Classical spins with compass and Dzyaloshinskii–Moriya terms on the NbO net, with J₁, K₁ and D₁

The infinite NbO net consists of the integer points (x, y, z) with one or two odd coordinates, with metric R² = x² + y² + z². Each site has a classical unit vector S in three dimensions, and each pair of class 1 has the energy J₁ S·S′ + K₁(n·S)(n·S′) + D₁ n·(S×S′). For the separation (x, y, z) from S to S′, n is the shortest integer vector along it.

class | R² | example | pairs per site
1 | 1 | (1,0,0) to (1,1,0) | 2

Bound the ground-state energy per site, E₀, for (J₁, K₁, D₁) = (3, 2, 3), (5, 3, −1), (3, −5, −6) and (−4, −6, −3).

Decimal bounds are rounded outwards (lower ones down, upper ones up). Gaps come from the printed bounds.

The Luttinger–Tisza method relaxes |S| = 1 on every site to ⟨|S|²⟩ = 1 on average. The energy is then a quadratic form in Fourier modes, so E₀ ≥ min λ(k), where λ is the lowest eigenvalue of Λ = ½ Σ M e^(ik·r), summed over the separations r from one sublattice to another, with M the matrix of a bond S·MS′. Here k·r = ux + vy + wz, and the sublattices are those of (0,0,1), (0,1,0) and (1,0,0). The nonzero upper entries are
Λ(1x,2x) = J₁ cos u + K₁ cos u
Λ(1x,3x) = Λ(1z,3z) = J₁ cos v
Λ(1x,3z) = −D₁ i sin v
Λ(1y,2y) = Λ(1z,2z) = J₁ cos u
Λ(1y,2z) = D₁ i sin u
Λ(1y,3y) = J₁ cos v + K₁ cos v
Λ(1z,2y) = −D₁ i sin u
Λ(1z,3x) = D₁ i sin v
Λ(2x,3x) = Λ(2y,3y) = J₁ cos w
Λ(2x,3y) = D₁ i sin w
Λ(2y,3x) = −D₁ i sin w
Λ(2z,3z) = J₁ cos w + K₁ cos w

Symmetric points of the zone, with some exact eigenvalues, are:
k₁ = (0°, 0°, 0°): −J₁ − K₁ (×3), and six more
k₂ = (180°, 0°, 0°): J₁ + K₁ (×3), and six more
k₃ = (90°, 90°, 0°): −J₁, J₁, and seven more
k₄ = (90°, 90°, 90°): −D₁ (×3), 0, D₁ (×3), and two more

For (3, 2, 3), the largest singular value of M is 5 in class 1, so term by term E₀ ≥ −2·5 = −10.
In floating point, λ = −5, −7.4244, −6.4051, −5.1962 at the symmetric points. The least found is −8.2429, at k = (134.1°, 0°, 0°). A grid of N steps along each reciprocal period misses at most B(2π/N)²/8, where B sums bounds on Λ's second derivatives in those phases. With B = 9, the grids N = 8, 64, 8192 (refined only where needed, in interval arithmetic) have the least λ = −8.2426, −8.2426, −8.2429, and so prove E₀ ≥ −8.94, −8.254, −8.2430, in 7 s. The eigenvector there is elliptical, with axis ratio 0.78 on the first sublattice.
Coplanar spins at azimuth k·r + φ on the site at r (one φ for each sublattice), with k = (180°, 0°, 45°), φ = (0°, 0°, 180°), all at polar angle 90° (as whenever none is given), turning right-handedly about (0,0,1) and averaged over a common phase, have energies per site, coupling by coupling, of (−5.4142, −4/3, −1.4142) and E ≤ −8.1617. So −8.2430 ≤ E₀ ≤ −8.1617. Relative to the size of the upper bound, the gaps were 23% (terms) and 1.0% (Luttinger–Tisza).

For (5, 3, −1), the largest singular value of M is 8 in class 1, so term by term E₀ ≥ −2·8 = −16.
Here λ = −8, −12.1240, −8.1231, −1.7321 at the symmetric points. The least found is −12.1874, at k = (168.5°, 0°, 0°). With B = 21/2, the grids N = 8, 64, 8192 have the least λ = −12.1240, −12.1873, −12.18738, and so prove E₀ ≥ −12.94, −12.200, −12.1874, in 3 s. The eigenvector there would need |S|² = (0.944, 0.944, 1.112) on the sublattices.
Noncoplanar spins, optimized in the 6-site cell with periods (2,0,0), (0,2,0), (0,0,2) (directions not listed), have energies (−9.88559, −2.23845, 0) and E ≤ −12.1240. So −12.1874 ≤ E₀ ≤ −12.1240. The gaps were 32% (terms) and 0.52% (Luttinger–Tisza).

For (3, −5, −6), the largest singular value of M is √45 in class 1, so term by term E₀ ≥ −2·√45 ≥ −13.42.
Here λ = −5.3589, −3.3589, −9, −10.3923 at the symmetric points. The least found is −10.3923, at k₄. With B = 27/2, the grids N = 8, 64, 8192 each have the least λ = −10.3923, and so prove E₀ ≥ −11.5, −10.409, −10.3924, in 4 s.
Noncoplanar spins, optimized in the 12-site cell with periods (1,1,1), (2,0,−2), (−1,3,−1) (directions not listed), have energies (−1.77872, −0.27576, −7.38630) and E ≤ −9.4407. So −10.3924 ≤ E₀ ≤ −9.4407. The gaps were 42% (terms) and 10% (Luttinger–Tisza).

For (−4, −6, −3), the largest singular value of M is 10 in class 1, so term by term E₀ ≥ −2·10 = −20.
Here λ = −12.5498, −10, −10.8310, −5.1962 at the symmetric points. The least found is −13.1984, at k = (40.2°, 0°, 0°). With B = 51/4, the grids N = 8, 64, 8192 have the least λ = −13.1892, −13.1981, −13.1984, and so prove E₀ ≥ −14.18, −13.214, −13.1985, in 3 s. The eigenvector there would need |S|² = (0.91, 0.91, 1.18) on the sublattices.
Noncoplanar spins with periods (1,1,1), (1,−1,1), (−1,1,1), pointing along [822,1289,1289] at (1,0,0); [1289,822,1289] at (0,1,0); [1289,1289,822] at (0,0,1), have energies (−7.56368, −4.98615, 0) and E ≤ −12.5498. Coplanar spins with k = (36.9°, 0°, 0°), φ = (0°, 0°, 0°), turning right-handedly about (1,0,0) and averaged over a common phase, have energies (−7.4658, −4, −1.2008) and E ≤ −12.6666. So −13.1985 ≤ E₀ ≤ −12.6666. The gaps were 58% (terms) and 4.2% (Luttinger–Tisza).